Temple's inequality for the five-state quantum Potts model on a star with three arms

The bonds ⟨ij⟩ are 1–2, 1–3, 1–4. Each site has one of five colours. A bond with equal colours has energy J, and each change of one site's colour has amplitude −h. Enclose the lowest eigenvalue E₀ for
  (a) J = −3; h = 1
  (b) J = 6; h = 1 on site 1 and 3 elsewhere

Bounds on energies and overlaps are rounded outwards (lower ones down, upper ones up). Percentages come from the rounded numbers as printed.

(a) No off-diagonal element is positive, so by Perron–Frobenius some ground state is nonnegative and has every symmetry. Up to the site permutations (2 3 4) and (2 3), and renaming the colours, the amplitudes (with their weights) are ψ₁ on AAAA (5), ψ₂ on AAAB (60), ψ₃ on AABB (60), ψ₄ on AABC (180), ψ₅ on ABBB (20), ψ₆ on ABBC (180), ψ₇ on ABCD (120). The weight w counts the configurations that share an amplitude. H is symmetric for the squared norm Σ wψ², and ⟨H⟩ = Σ wψ(Hψ)/Σ wψ². On the amplitudes, H acts as
  (Hψ)₁ = −9ψ₁ − 12ψ₂ − 4ψ₅
  (Hψ)₂ = −ψ₁ − 9ψ₂ − 3ψ₃ − 6ψ₄ − 3ψ₆
  (Hψ)₃ = −3ψ₂ − 3ψ₃ − 6ψ₄ − ψ₅ − 6ψ₆
  (Hψ)₄ = −2ψ₂ − 2ψ₃ − 9ψ₄ − 2ψ₆ − 4ψ₇
  (Hψ)₅ = −ψ₁ − 3ψ₃ − 3ψ₅ − 9ψ₆
  (Hψ)₆ = −ψ₂ − 2ψ₃ − 2ψ₄ − ψ₅ − 6ψ₆ − 4ψ₇
  (Hψ)₇ = −6ψ₄ − 6ψ₆ − 4ψ₇

Delete row and column 6. What is left maps (5, 3, 2, 2, 1, 1) to (−85, −50, −28, −32, −14, −16), so none of its levels is below the smallest entry-by-entry ratio of the second vector to the first (Barta). By interlacing, the second level of these equations is at least β = −17. Then ⟨(H − E₀)(H − β)⟩ ≥ 0 gives E₀ ≥ ⟨H⟩ − σ²/(β − ⟨H⟩), for a state of variance σ² with ⟨H⟩ < β (Temple), while E₀ ≤ ⟨H⟩.

ψ = (4, 3, 2, 2, 1, 1, 1) has Hψ = (−76, −52, −34, −34, −22, −22, −22), and
  ⟨ψ|ψ⟩ = 80 + 540 + 240 + 720 + 20 + 180 + 120 = 1900
  ⟨ψ|Hψ⟩ = −1520 − 9360 − 4080 − 12240 − 440 − 3960 − 2640 = −34240
  ⟨Hψ|Hψ⟩ = 28880 + 162240 + 69360 + 208080 + 9680 + 87120 + 58080 = 623440
So ⟨H⟩ = −34240/1900 = −1712/95 ≤ −18.0210 and σ² = 623440/1900 − (34240/1900)² ≈ 3.3680. In terms of the three sums, Temple's bound is (β⟨ψ|Hψ⟩ − ⟨Hψ|Hψ⟩)/(β⟨ψ|ψ⟩ − ⟨ψ|Hψ⟩), so E₀ ≥ [−17·(−34240) − 623440]/[−17·1900 + 34240] = −2068/97 ≥ −21.3196.

ψ = (15, 10, 7, 7, 5, 5, 5) has Hψ = (−275, −183, −128, −127, −96, −93, −92), and
  ⟨ψ|ψ⟩ = 1125 + 6000 + 2940 + 8820 + 500 + 4500 + 3000 = 26885
  ⟨ψ|Hψ⟩ = −20625 − 109800 − 53760 − 160020 − 9600 − 83700 − 55200 = −492705
  ⟨Hψ|Hψ⟩ = 378125 + 2009340 + 983040 + 2903220 + 184320 + 1556820 + 1015680 = 9030545
So ⟨H⟩ = −492705/26885 ≤ −18.3263 and σ² = 9030545/26885 − (492705/26885)² ≈ 0.0387. Then E₀ ≥ [−17·(−492705) − 9030545]/[−17·26885 + 492705] ≥ −18.3556. This state's squared overlap with the ground state is at least (β − ⟨H⟩)/(β − E₀) (Eckart), and so by the lower bound at least 0.978.

Hence −18.3556 ≤ E₀ ≤ −18.3263, a gap of 0.31% of the trial energy's depth below the best unsymmetrized configuration (at −9). Numerically (uncertified) E₀ ≈ −18.3298, so the lower bound has 88% of the slack.

(b) Now
  (Hψ)₁ = 18ψ₁ − 36ψ₂ − 4ψ₅
  (Hψ)₂ = −3ψ₁ + 3ψ₂ − 7ψ₃ − 18ψ₄ − 3ψ₆
  (Hψ)₃ = −7ψ₂ + 6ψ₃ − 18ψ₄ − 3ψ₅ − 12ψ₆
  (Hψ)₄ = −6ψ₂ − 6ψ₃ − 8ψ₄ − 6ψ₆ − 8ψ₇
  (Hψ)₅ = −ψ₁ − 9ψ₃ − 3ψ₅ − 27ψ₆
  (Hψ)₆ = −ψ₂ − 4ψ₃ − 6ψ₄ − 3ψ₅ − 14ψ₆ − 12ψ₇
  (Hψ)₇ = −12ψ₄ − 18ψ₆ − 10ψ₇

Delete row and column 6. What is left maps (4, 4, 4, 4, 2, 3) to (−80, −100, −82, −104, −46, −78), so β = −26.

ψ = (2, 2, 3, 3, 4, 4, 4) has Hψ = (−52, −87, −110, −110, −149, −148, −148), and
  ⟨ψ|ψ⟩ = 20 + 240 + 540 + 1620 + 320 + 2880 + 1920 = 7540
  ⟨ψ|Hψ⟩ = −520 − 10440 − 19800 − 59400 − 11920 − 106560 − 71040 = −279680
  ⟨Hψ|Hψ⟩ = 13520 + 454140 + 726000 + 2178000 + 444020 + 3942720 + 2628480 = 10386880
So ⟨H⟩ = −279680/7540 ≤ −37.0928 and σ² = 10386880/7540 − (279680/7540)² ≈ 1.6916. Then E₀ ≥ [−26·(−279680) − 10386880]/[−26·7540 + 279680] ≥ −37.2454.

ψ = (7, 9, 12, 12, 16, 16, 16) has Hψ = (−262, −342, −447, −446, −595, −593, −592), and
  ⟨ψ|ψ⟩ = 245 + 4860 + 8640 + 25920 + 5120 + 46080 + 30720 = 121585
  ⟨ψ|Hψ⟩ = −9170 − 184680 − 321840 − 963360 − 190400 − 1707840 − 1136640 = −4513930
  ⟨Hψ|Hψ⟩ = 343220 + 7017840 + 11988540 + 35804880 + 7080500 + 63296820 + 42055680 = 167587480
So ⟨H⟩ = −4513930/121585 ≤ −37.1257 and σ² = 167587480/121585 − (4513930/121585)² ≈ 0.0379. Then E₀ ≥ [−26·(−4513930) − 167587480]/[−26·121585 + 4513930] ≥ −37.1292. This state's squared overlap with the ground state is at least 0.999.

Hence −37.1292 ≤ E₀ ≤ −37.1257, a gap of 0.0094% of the trial energy's depth below the best unsymmetrized configuration (at 0). Numerically E₀ ≈ −37.12702, so the lower bound has 62% of the slack.